²²Ne in the p1/2–s1/2–d5/2 shell model with a Gaussian force, spin 0

²²Ne is modelled as four protons and six neutrons outside an inert ¹²C core, in the finite basis of the orbits 0p1/2, 1s1/2 and 0d5/2 at ε = 0, 3.1 and 3.9 MeV. They interact only through the force v exp(−r₁₂²/(0.8 b)²), for oscillator orbitals of length b, with v = −48, −32, −8 and 20 MeV in triplet-even, singlet-even, triplet-odd and singlet-odd states. Bound E, the lowest of the 256 levels with spin I = 0 and either parity.

Bounds are rounded outwards (lower ones down, upper ones up). Gaps come from the printed numbers.

Diagonal elements of the interaction V, in MeV:
p1/2–p1/2, J = 0, 1: −1.38, −2.32
p1/2–s1/2, J = 0, 1: −2.72, −1.58 (T = 0) and −0.28, −0.79 (T = 1)
p1/2–d5/2, J = 2, 3: −2.52, −1.97 (T = 0) and −0.24, −1.06 (T = 1)
s1/2–s1/2, J = 0, 1: −1.65, −2.47
s1/2–d5/2, J = 2, 3: −0.57, −2.08 (T = 0) and −0.90, −0.17 (T = 1)
d5/2–d5/2, J = 0…5: −1.98, −1.19, −0.71, −1.04, −0.40, −2.24
Between J = 0 pairs in p1/2, s1/2, d5/2, V ≈ [−1.38, −0.35, −1.14; −0.35, −1.65, −0.61; −1.14, −0.61, −1.98].

Average over all determinants of protons (p1/2)² (s1/2)², neutrons (p1/2)² (s1/2)² (d5/2)². Pair counts times means of the unrounded V, isospin 0 then 1, are 3·(−2.322) + 3·(−1.376) for p1/2–p1/2, 4·(−1.866) + 12·(−0.663) for p1/2–s1/2, 2·(−2.196) + 6·(−0.717) for p1/2–d5/2, 3·(−2.470) + 3·(−1.646) for s1/2–s1/2, 2·(−1.454) + 6·(−0.476) for s1/2–d5/2 and 1·(−0.606) for d5/2–d5/2. With Σε = 20.2, this centroid, taken without regard to spin, is −33.73.

H is the sum over 45 pairs of V + (ε₁ + ε₂)/9, whose lowest eigenvalues, with their (J, T), are at least −3.036 (1⁺, 0), −2.659 (0⁺, 1), −2.377 (0⁻, 0), −2.086 (2⁻, 0) and −1.807 (3⁺, 0). So E ≥ 45·(−3.036) ≥ −136.62. By Yang's bound one pair state holds at most 10·12/(2·20) = 3 pairs, so filling the multiplets gives E ≥ 9·(−3.036) + 9·(−2.659) + 3·(−2.377) + 15·(−2.086) + 9·(−1.807) ≥ −105.94.

Minimizing ⟨H⟩ over two-body density matrices that obey necessary conditions gives a lower bound. Coupled to good angular momentum, the matrix has 30 entries, with ⟨I²⟩ = 0 and ⟨T²⟩ ≥ 2. D, Q and G require ⟨O†O⟩ ≥ 0 for O = aa, a†a† and a†a, and T1 and T2 require ⟨O†O + OO†⟩ ≥ 0 for a†a†a† and a†a†a, in blocks labelled by the rank, parity and isospin of O. Where a row's optimum clearly violates a block not yet imposed, one is named. The last row gives up isospin averaging, to fix exactly Z = 4 valence protons.
conditions | blocks, largest size | E ≥ | gap | violated eigenvalue | time
D | 16, 3 | −104.90 | 2329% | G(1⁺, 0): −7.6 | 30 ms
DQ | 32, 3 | −95.18 | 1997% | G(0⁻, 0): −4.0 | 40 ms
DG | 36, 3 | −40.35 | 126% | Q(1⁺, 0): −0.10 | 50 ms
DQG | 52, 3 | −40.01 | 114% | T2(3/2⁺, 1/2): −0.19 | 80 ms
+T1 | 75, 8 | −39.28 | 89% | T2(3/2⁺, 1/2): −0.10 | 0.2 s
+T2 | 102, 24 | −37.15 | 17% | – | 0.4 s
+sharp Z | 110, 48 | −36.88 | 7.5% | – | 2 s
From above, diagonalization in the better parity sector (2,718 states, 0.3 s) gives −36.66. So −36.88 ≤ E ≤ −36.66 MeV, with the lower bound from the +sharp Z row, whose own certificate isn't printed. Gaps to that upper bound are shares of 2.93 MeV, the trial state's gain below the centroid.

In the trial state, the DQG certificate's squares make up its gap of 3.35 MeV (D 51%, G 42%, Q 7%). Of its 20 G blocks, these matter most. Listed, from unrounded values, are the lowest eigenvalue at the DQ optimum, the MeV lost if the block is dropped, its squares' value in the trial state, and the main transitions in its leading square (where that is well determined).
block | eigenvalue | loss | value | transitions
(1⁺, 1) | −1.81 | 1.2 | 0.66 | 55% p1/2→p1/2, 25% s1/2→s1/2, 20% d5/2→d5/2
(1⁺, 0) | −4.00 | 0.88 | 0.11 | –
(3⁺, 0) | −2.47 | 0.79 | 0.26 | 64% d5/2→s1/2, 30% d5/2→d5/2, 6% s1/2→d5/2
(3⁻, 0) | −2.47 | 0.68 | 0.28 | 91% d5/2→p1/2, 9% p1/2→d5/2
(1⁻, 0) | −4.00 | 0.15 | 0.02 | 93% s1/2→p1/2, 7% p1/2→s1/2
(0⁻, 1) | −1.00 | 0.14 | 0.04 | 90% s1/2→p1/2, 10% p1/2→s1/2
(2⁺, 0) | −2.47 | 0.011 | 0.02 | 74% d5/2→s1/2, 24% s1/2→d5/2

The orbits' occupations (uncertified), and the number of pairs in the fullest J = 0 isotriplet:
optimum | p1/2 | s1/2 | d5/2 | pairs
DQ | 2.00 | 2.00 | 6.00 | 29.80
DQG | 3.78 | 2.66 | 3.57 | 3.18
+T1 | 3.82 | 2.56 | 3.62 | 3.34
+T2 | 3.90 | 3.25 | 2.85 | 2.98
diagonalization | 3.91 | 3.52 | 2.57 | 3.00

With ⟨H⟩ ≤ −36.66 added, the last rung proves that the lowest state has, on average, 3.75 to 3.99 nucleons in p1/2, 2.58 to 3.81 in s1/2 and 2.28 to 3.52 in d5/2. So s1/2 holds at least 0.19 fewer than the 4 of simple filling.